Casimir bounds for V₁₃ as a wheel of 12 with spokes to alternate sites

Sites 1, 3, 5, 7, 9, 11, 13 are V³⁺ (s = 1); sites 2, 4, 6, 8, 10, 12 are V⁴⁺ (s = 1/2). H = Σ J Sᵢ·Sⱼ over 18 bonds (model values, cm⁻¹):
J = 40 on 1–2, 1–12, 2–3, 3–4, 4–5, 5–6, 6–7, 7–8, 8–9, 9–10, 10–11, 11–12
J = 10 on 1–13, 3–13, 5–13, 7–13, 9–13, 11–13
Bound E₀, the lowest of its 139,968 energies, by splitting H into solvable pieces.

Bounds are rounded outwards (lower ones down, upper ones up). Gaps, the slack and its shares come from the printed numbers.

If H is a sum of pieces, E₀ is at least the sum of their lowest eigenvalues. S(A) sums the spins on the sites A, so S(A)² = Σ s(s+1) + 2Σ Sᵢ·Sⱼ. Two such spins of sizes a and b, coupled to c (written a ⊗ b → c), have S(A)·S(B) = [c(c+1) − a(a+1) − b(b+1)]/2. Images are under the 12 symmetries generated by (2 12)(3 11)(4 10)(5 9)(6 8) and (1 3)(4 12)(5 11)(6 10)(7 9).

Minimizing each bond, E₀ ≥ −12×40×(1/2)×(1 + 1) − 6×10×1×(1 + 1) = −600. That would need S₁₃·S(1,3,5,7,9,11) = −6×2 = −12, below its minimum −7.

A star is a site with some of its neighbours. A linear program shares the couplings among stars:
  10 S₁₃·S(1,3,5,7,9,11) ≥ −10×1×(6 + 1) = −70
  40 S₂·S(1,3) ≥ −40×(1/2)×(2 + 1) = −60; likewise S₄·S(3,5), S₆·S(5,7), S₈·S(7,9), S₁₀·S(9,11) and S₁₂·S(1,11)
So E₀ ≥ −70 − 6×60 = −430. Bicliques such as S(1,3)·S(2,13) gain nothing.

Any state's mean energy bounds E₀ from above. A collinear state with 2, 4, 6, 8, 10, 12, 13 down satisfies every bond and gives −12×20 − 6×10 = −300. In a coupled state Sᵢ acts as gᵢS(A) (projection theorem), with g = 1 at first. Joining A to B adds the energy K times the product S(A)·S(B), where K = Σ J gᵢgⱼ over the bonds between them:
  Align S(1,3) to 2: g = 1/2.
  Align S(4,12,13) to 2: g = 1/4 for s = 1/2 and 1/2 for s = 1.
  Align S(5,7) to 2: g = 1/2.
  Align S(9,11) to 2: g = 1/2.
  S(5,7) with S₆, 2 ⊗ 1/2 → 3/2: product (3.75 − 6 − 0.75)/2 = −1.5, K = 2×40×(1/2) = 40, energy −60; g scales by (6 − 1.5)/3.75 = 6/5 and −1/5.
  S(1,3) with S₂, 2 ⊗ 1/2 → 3/2: product (3.75 − 6 − 0.75)/2 = −1.5, K = 2×40×(1/2) = 40, energy −60; g scales by (6 − 1.5)/3.75 = 6/5 and −1/5.
  S(9,11) with S₁₀, 2 ⊗ 1/2 → 3/2: product (3.75 − 6 − 0.75)/2 = −1.5, K = 2×40×(1/2) = 40, energy −60; g scales by (6 − 1.5)/3.75 = 6/5 and −1/5.
  S(5,6,7) with S(9,10,11), 3/2 ⊗ 3/2 → 3: product (12 − 3.75 − 3.75)/2 = 2.25, K = 0, energy 0; g scales by 1/2 and 1/2.
  S(5,6,7,9,10,11) with S₈, 3 ⊗ 1/2 → 5/2: product (8.75 − 12 − 0.75)/2 = −2, K = 2×40×(3/10) = 24, energy −48; g scales by (12 − 2)/8.75 = 8/7 and −1/7.
  S(1,2,3) with S(5…11), 3/2 ⊗ 5/2 → 4: product (20 − 3.75 − 8.75)/2 = 3.75, K = 0, energy 0; g scales by (3.75 + 3.75)/20 = 3/8 and 5/8.
  S(1,2,3,5…11) with S(4,12,13), 4 ⊗ 2 → 2: product (6 − 20 − 6)/2 = −10, K = 2×40×(9/40)×(1/4) + 2×10×(9/40)×(1/2) + 2×40×(3/14)×(1/4) + 4×10×(3/14)×(1/2) = 429/28, energy −2145/14.
So E₀ ≤ −3×60 − 48 − 2145/14 = −5337/14, with S = 2.

method | certified E₀ | relative gap to −413.05
18 bonds | ≥ −600.00 | 45%
+ 87 stars | ≥ −430.00 | 4.1%
+ 6 bicliques | ≥ −430.00 | 4.1%
+ mixtures of S(A)², S(B)², S(A)·S(B) on pairs, ≤ 6 connected sites, stars or bicliques (0.1 s) | ≥ −430.00 | 4.1%
SDP, ⟨O†O⟩ ≥ 0 for O linear in the spins (11 moments, <0.1 s) | ≥ −707.88 | 71%
SDP, O quadratic (265 moments, 0.4 s) | ≥ −415.99 | 0.71%
collinear | ≤ −300.00 | 27%
coupled | ≤ −381.21 | 7.7%
matrix-product state (80 multiplets kept, S = 2, 1 s) | ≤ −413.05 | 0

Uncertified ⟨Sᵢ·Sⱼ⟩, averaged over images, in the matrix-product state (coupled state in brackets): −0.726 (−0.658) on 1–2, −1.077 (−1.089) on 1–13. The last split's slack, −413.05 + 430 = 16.95, divides among its pieces by how far their means in that state (from unrounded correlations) exceed their minima:
piece | mean | minimum | share with images
40 S₂·S(1,3) | −58.07 | −60 | 68%
10 S₁₃·S(1,3,5,7,9,11) | −64.6 | −70 | 32%